Casimir inequalities for the spin-1 Heisenberg cross-coupled ladder

Each cell n ∈ ℤ has spins aₙ and bₙ of length 1 (ħ = 1), and

H = Σₙ [2 (aₙ·aₙ₊₁ + bₙ·bₙ₊₁) + 4 aₙ·bₙ + aₙ·bₙ₊₁ + bₙ·aₙ₊₁].

Bound the ground-state energy per cell, e, in exact rationals by adding angular momenta.

Bounds and percentage ranges are rounded outwards (lower ends down, upper ends up). The gap and percentages come from the printed bounds.

Averaged over n, let x = ⟨aₙ·aₙ₊₁ + bₙ·bₙ₊₁⟩/2, y = ⟨aₙ·bₙ⟩ and z = ⟨aₙ·bₙ₊₁ + bₙ·aₙ₊₁⟩/2, so that e = 4x + 4y + 2z. A block here is two groups of spins, with one coupling inside each and one between them. The pairs in a group of total length A add up to [A(A + 1) − Σs(s + 1)]/2, and groups of lengths A ≥ B have a scalar product in [−B(A + 1), AB]. A block's lowest level, averaged over its images under the lattice's symmetries, is a linear inequality on the means, and a linear program combines these.

Single bonds give x ≥ −2, y ≥ −2 and z ≥ −2, so e ≥ −8 − 8 − 4 = −20.

Blocks of three spins:
- With b₁ + a₂ of length 0, 1 or 2, 2 a₁·(b₁ + a₂) + b₁·a₂ is at least 0 − 2 = −2, −4 − 1 = −5 or −6 + 1 = −5, so 2x + 2y + z ≥ −5 (the last optimum had −10).
Then e = 2(2x + 2y + z) ≥ −10. An optimal point is x = −3/2, y = −1, z = 0. Such blocks of four, five or six gain nothing in x, y and z alone.

All two-group blocks of up to six among seven consecutive spins (ordered a₁, b₁, a₂, …), with 7 unknowns, stay at −10.

From above, take products of blocks in which two groups at full length are coupled to their least total spin. The projection theorem gives the moments, and a bond between blocks has their product. Periods of 1, 2, 3 and 4 cells were searched.
- Single spins, repeated every two cells: point a₁, b₂ up and b₁, a₂ down. Then x = −1, y = −1 and z = 1, so e ≤ −6.
- Pairs, repeated every cell: couple a₁ with b₁ to a singlet, so that ⟨a₁·b₁⟩ = −2. Then x = 0, y = −2 and z = 0, so e ≤ −8.
- Up to four spins: nothing lower was found.

Numerically, locally translation-invariant density matrices on 7 spins certify e ≥ −8.973 (0.4 s for the best cluster tried), and a matrix-product state of bond dimension 32 certifies e ≤ −8.879 (0.5 s). The gap between the rational bounds −10 and −8 is 2.00, about 23% of |e| ≈ 8.879. By the numerical bounds, the rational lower bound's own error is 51 to 57% of that gap.

The matrix-product state has x = −0.810, y = −1.756 and z = 0.692 (uncertified).

With coupling J on the z bonds, e = 4x + 4y + 2Jz. Other blocks then matter too:
- b₁·a₂ ≤ 1×1, so z ≤ 1.
- (a₁ + b₁ + a₂ + b₂)² ≥ 0 puts its six pairs' sum at or above (0 − 4×2)/2, so x + y + z ≥ −2.
- b₂·(a₁ + a₃) ≥ −1×(2 + 1), so z ≥ −3/2.

J | optimal x, y, z | e ≥
0 to 2 | −1, −2, 1 | −12 + 2J
2 to 16 | −1/6, −1/3, −3/2 | −2 − 3J